Heisenberg network of six spins with a uniform cavity mode

With Pauli matrices X, Y, Z, and no cut-off on the quanta, whose energy is the unit,
H = h + a†a + gV(a + a†), g = 0.3,
h = 0.25(X₁ + X₂ + X₃ + X₄ + X₅ + X₆) + 0.5(X₁X₂ + Y₁Y₂ + Z₁Z₂ + X₁X₄ + Y₁Y₄ + Z₁Z₄ + X₂X₃ + Y₂Y₃ + Z₂Z₃ + X₂X₄ + Y₂Y₄ + Z₂Z₄ + X₂X₅ + Y₂Y₅ + Z₂Z₅ + X₂X₆ + Y₂Y₆ + Z₂Z₆ + X₃X₄ + Y₃Y₄ + Z₃Z₄ + X₄X₅ + Y₄Y₅ + Z₄Z₅ + X₄X₆ + Y₄Y₆ + Z₄Z₆),
V = Z₁ + Z₂ + Z₃ + Z₄ + Z₅ + Z₆.
Enclose the lowest energy E.

Bounds, which may include a small safety margin, are rounded outwards (lower ones down, upper ones up). Gaps come from the printed numbers.

h has the lowest level −6.000. With |A|² = A†A, dropping |a + gV|² leaves h − 0.09V² ≥ −6.212, where
V² = 6 + 2(Z₁Z₂ + Z₁Z₃ + Z₁Z₄ + Z₁Z₅ + Z₁Z₆ + Z₂Z₃ + Z₂Z₄ + Z₂Z₅ + Z₂Z₆ + Z₃Z₄ + Z₃Z₅ + Z₃Z₆ + Z₄Z₅ + Z₄Z₆ + Z₅Z₆).
The bound ignores the commutators
C = [h, V] = −0.5i(Y₁ + Y₂ + Y₃ + Y₄ + Y₅ + Y₆),
D = [V, C] = −X₁ − X₂ − X₃ − X₄ − X₅ − X₆,
C†C = 1.5 + 0.5(Y₁Y₂ + Y₁Y₃ + Y₁Y₄ + Y₁Y₅ + Y₁Y₆ + Y₂Y₃ + Y₂Y₄ + Y₂Y₅ + Y₂Y₆ + Y₃Y₄ + Y₃Y₅ + Y₃Y₆ + Y₄Y₅ + Y₄Y₆ + Y₅Y₆).

Eigenstates have ⟨[H, Va]⟩ = ⟨(C − V)a − gV²⟩ = 0. Adding cg times this and its adjoint turns the square into |a + g(1 − c)V − gcC|², and leaves h − g²[(1 + c²)V² − c(1 − c)D + c²C†C]. Its lowest level, a lower bound on E for any c, is at least −6.199 at c = 0.1, −6.197 at 0.15, −6.196 at 0.2, −6.197 at 0.25 and −6.201 at 0.3 (near the best of eleven values tried, 30 ms in all). For c = 0.2 the operator is
h − 0.0936V² + 0.0144D − 0.0036C†C = −0.567 + 0.2356(X₁ + X₂ + X₃ + X₄ + X₅ + X₆) + 0.5(X₁X₂ + X₁X₄ + X₂X₃ + X₂X₄ + X₂X₅ + X₂X₆ + X₃X₄ + X₄X₅ + X₄X₆) + 0.4982(Y₁Y₂ + Y₁Y₄ + Y₂Y₃ + Y₂Y₄ + Y₂Y₅ + Y₂Y₆ + Y₃Y₄ + Y₄Y₅ + Y₄Y₆) + 0.3128(Z₁Z₂ + Z₁Z₄ + Z₂Z₃ + Z₂Z₄ + Z₂Z₅ + Z₂Z₆ + Z₃Z₄ + Z₄Z₅ + Z₄Z₆) − 0.0018(Y₁Y₃ + Y₁Y₅ + Y₁Y₆ + Y₃Y₅ + Y₃Y₆ + Y₅Y₆) − 0.1872(Z₁Z₃ + Z₁Z₅ + Z₁Z₆ + Z₃Z₅ + Z₃Z₆ + Z₅Z₆).

The adiabatic bound works with the coordinate q = (a + a†)/2 instead. The zero-point energy of an oscillator of frequency κ gives a†a ≥ (1 − κ²)q² − (1 − κ)/2, and what is left can be minimized at each q. The lowest level of h + 0.6qV is concave in q, so it lies above its chords, and its slope is at most 3.6 in size. At q = 0, ±0.4, …, ±2.4 it is at least −6.001, −6.194, −6.583, −7.025, −7.485, −7.952, −8.424. With κ = 0.55 the worst piece is −5.805 − 0.9725q + 0.6975q² − 0.225, at q ≈ 0.697, so E ≥ −6.369. A finer and wider grid gives −6.361 at κ = 0.5, and a coherent state at q = 0.4 gives E ≤ −6.033.

Ritz gives −6.123 with 1 quantum, −6.1487 with 2 and −6.153186 with 4. From below, E ≥ x if every 64×64 pivot Fₙ = h + n − x − (n + 1)g²VFₙ₊₁⁻¹V is positive, where a completed square shows Fₙ ≥ n/2 for large n. With that and Ritz at 23 quanta, E is in [−6.1532256, −6.1532255] (0.1 s). Relative to the shift from h's level (≈ 0.153) the gaps are 38% (square), 28% (commutator) and 136% (adiabatic).

uncertified means | h | V² | D | C†C
lowest level at c = 0 | −5.97 | 2.68 | 1.88 | 0.33
at c = 0.2 | −5.97 | 2.73 | 1.86 | 0.32
Ritz state, with ⟨a†a⟩ ≈ 0.15 | −5.92 | 2.71 | 1.69 | 0.44

As g varies, with the lower bounds on the left:
g | square | commutator (c) | adiabatic (κ) | E | coherent state
0.075 | −6.012 | −6.011 (0.2) | −6.025 (0.96) | [−6.008, −6.007] | −5.999
0.15 | −6.048 | −6.043 (0.2) | −6.093 (0.85) | [−6.032, −6.031] | −5.999
0.225 | −6.112 | −6.102 (0.2) | −6.205 (0.65) | [−6.078, −6.077] | −5.999
0.3 | −6.212 | −6.196 (0.2) | −6.361 (0.5) | [−6.154, −6.153] | −6.033
0.45 | −6.549 | −6.526 (0.15) | −6.811 (0.3) | [−6.451, −6.450] | −6.385
0.6 | −8.513 | −8.512 (0.01) | −9.004 (0) | [−8.505, −8.504] | −8.494